Casimir inequalities for the spin-(3/2, 1, 1) Heisenberg diamond chain

Each cell n ∈ ℤ has spins aₙ, bₙ and cₙ of lengths 3/2, 1 and 1 (ħ = 1), and

H = Σₙ [2 (aₙ·bₙ + aₙ·cₙ + bₙ·aₙ₊₁ + cₙ·aₙ₊₁) + 3 bₙ·cₙ].

Bound the ground-state energy per cell, e, in exact rationals by adding angular momenta.

Bounds and percentage ranges are rounded outwards (lower ends down, upper ends up), but a fraction's decimal after ≈ is rounded to the nearest. The gap and percentages come from the printed bounds.

Averaged over n, let x = ⟨aₙ·bₙ + aₙ·cₙ + bₙ·aₙ₊₁ + cₙ·aₙ₊₁⟩/4 and y = ⟨bₙ·cₙ⟩, so that e = 8x + 3y. A block here is two groups of spins, with one coupling inside each and one between them. The pairs in a group of total length A add up to [A(A + 1) − Σs(s + 1)]/2, and groups of lengths A ≥ B have a scalar product in [−B(A + 1), AB]. A block's lowest level, averaged over its images under the lattice's symmetries, is a linear inequality on the means, and a linear program combines these.

Single bonds give x ≥ −5/2 and y ≥ −2, so e ≥ −20 − 6 = −26.

Blocks of three spins:
- b₁·(a₁ + a₂) ≥ −1×(3 + 1), so x ≥ −2 (the last optimum had −5/2).
- (a₁ + b₁ + c₁)² ≥ 3/4 (spin ½ or more) puts its three pairs' sum at or above (3/4 − 15/4 − 2×2)/2, so 2x + y ≥ −7/2 (was −7).
Then e = 2x + 3(2x + y) ≥ −4 − 21/2 = −29/2 = −14.5. An optimal point is x = −2, y = 1/2.

Blocks of four spins:
- With b₁ + c₁ of length 0, 1 or 2, (a₁ + a₂)·(b₁ + c₁) + 2 b₁·c₁ is at least 0 − 4 = −4, −4 − 2 = −6 or −8 + 2 = −6, so 2x + y ≥ −3 (was −7/2).
Then e = 2x + 3(2x + y) ≥ −4 − 9 = −13. An optimal point is x = −2, y = 1.

Blocks of five spins:
- a₂·(b₁ + c₁ + b₂ + c₂) ≥ −3/2×(4 + 1), so x ≥ −15/8 (was −2).
Then e = 2x + 3(2x + y) ≥ −15/4 − 9 = −51/4 = −12.75. An optimal point is x = −15/8, y = 3/4. Such blocks of six gain nothing in x and y alone.

Bring in the uncoupled p = ⟨bₙ·cₙ₊₁ + cₙ·bₙ₊₁⟩/2 and q = ⟨bₙ·bₙ₊₁ + cₙ·cₙ₊₁⟩/2, which must cancel in the end:
- With b₁ + c₁ + b₂ + c₂ of length 0, 1, 2, 3 or 4, 8 a₂·(b₁ + c₁ + b₂ + c₂) + 3 (b₁·c₁ + b₁·b₂ + b₁·c₂ + c₁·b₂ + c₁·c₂ + b₂·c₂) is at least −12, −29, −39, −42 or −42, so 16x + 3y + 3p + 3q ≥ −21.
- With b₁ + c₁ and b₂ + c₂ of lengths (0, 0), (0, 1), (0, 2), (1, 0), (1, 1), (1, 2), (2, 0), (2, 1) or (2, 2), −3 (b₁ + c₁)·(b₂ + c₂) + b₁·c₁ + 3 b₂·c₂ is at least −8, −5, 1, −7, −7, −4, −5, −8 or −8, so 2y − 3p − 3q ≥ −4.
Then e = (4/3)(2x + y) + (1/3)(16x + 3y + 3p + 3q) + (1/3)(2y − 3p − 3q) ≥ −4 − 7 − 4/3 = −37/3 ≈ −12.3333. An optimal point is x = −5/3, y = 1/3, p = 5/9, q = 1.

All two-group blocks of up to six among seven consecutive spins (ordered a₁, b₁, c₁, a₂, …), with 9 unknowns, stay at −37/3. The uncoupled p and q were picked with hindsight, by trying subsets of the means in this program's certificate.

From above, take products of blocks in which two groups at full length are coupled to their least total spin. The projection theorem gives the moments, and a bond between blocks has their product. Periods of 1, 2 and 3 cells were searched.
- Single spins, repeated every cell: point a₁ up and b₁, c₁ down. Then x = −3/2 and y = 1, so e ≤ −9.
- Pairs: nothing lower was found.
- Up to five spins, repeated every three cells: couple a₁ + a₂ (spin 3) with b₁ to total spin 2, pointing up, so that, for example, ⟨a₁·b₁⟩ = −2, ⟨aᶻ₁⟩ = 4/3 and ⟨bᶻ₁⟩ = −2/3; couple b₂ + c₂ + b₃ + c₃ (spin 4) with a₃ to total spin 5/2, pointing down, so that, for example, ⟨b₂·a₃⟩ = −15/8, ⟨bᶻ₂⟩ = −25/28 and ⟨aᶻ₃⟩ = 15/14; point c₁ down. Then x = (−2×2 − 4×25/21 − 4×15/8 − 2×4/3)/12 = −265/168 and y = (2/3 + 2×1)/3 = 8/9, so e ≤ −209/21 ≈ −9.9524.

Numerically, weighted clusters of 8 spins certify e ≥ −11.729 (0.3 s for the best cluster tried), and a matrix-product state of bond dimension 32 certifies e ≤ −11.501 (0.7 s). The gap between the rational bounds −37/3 and −209/21 is 2.38, about 21% of |e| ≈ 11.501. By the numerical bounds, the rational lower bound's own error is 25 to 35% of that gap.

The matrix-product state has x = −1.8127, y = 1.0000, p = 0.8876 and q = 0.8876 (uncertified). Its excess over −37/3, which includes its own error, is the sum of each inequality's slack times its multiplier:

inequality | slack | multiplier | product
2x + y ≥ −3 | 0.3746 | 4/3 | 0.4995
16x + 3y + 3p + 3q ≥ −21 | 0.3224 | 1/3 | 0.1075
2y − 3p − 3q ≥ −4 | 0.6744 | 1/3 | 0.2248

These products, from the rounded means, add up to 0.8318.

With coupling J on the y bonds, e = 8x + Jy. Keep to coupled pairs. Other blocks then matter too:
- With b₁ + c₁ of length 0, 1 or 2, (a₁ + a₂)·(b₁ + c₁) + 4 b₁·c₁ is at least 0 − 8 = −8, −4 − 4 = −8 or −8 + 4 = −4, so x + y ≥ −2.

J | optimal x, y | e ≥
0 to 4 | −15/8, 3/4 | −15 + (3/4)J
4 to 8 | −1, −1 | −8 − J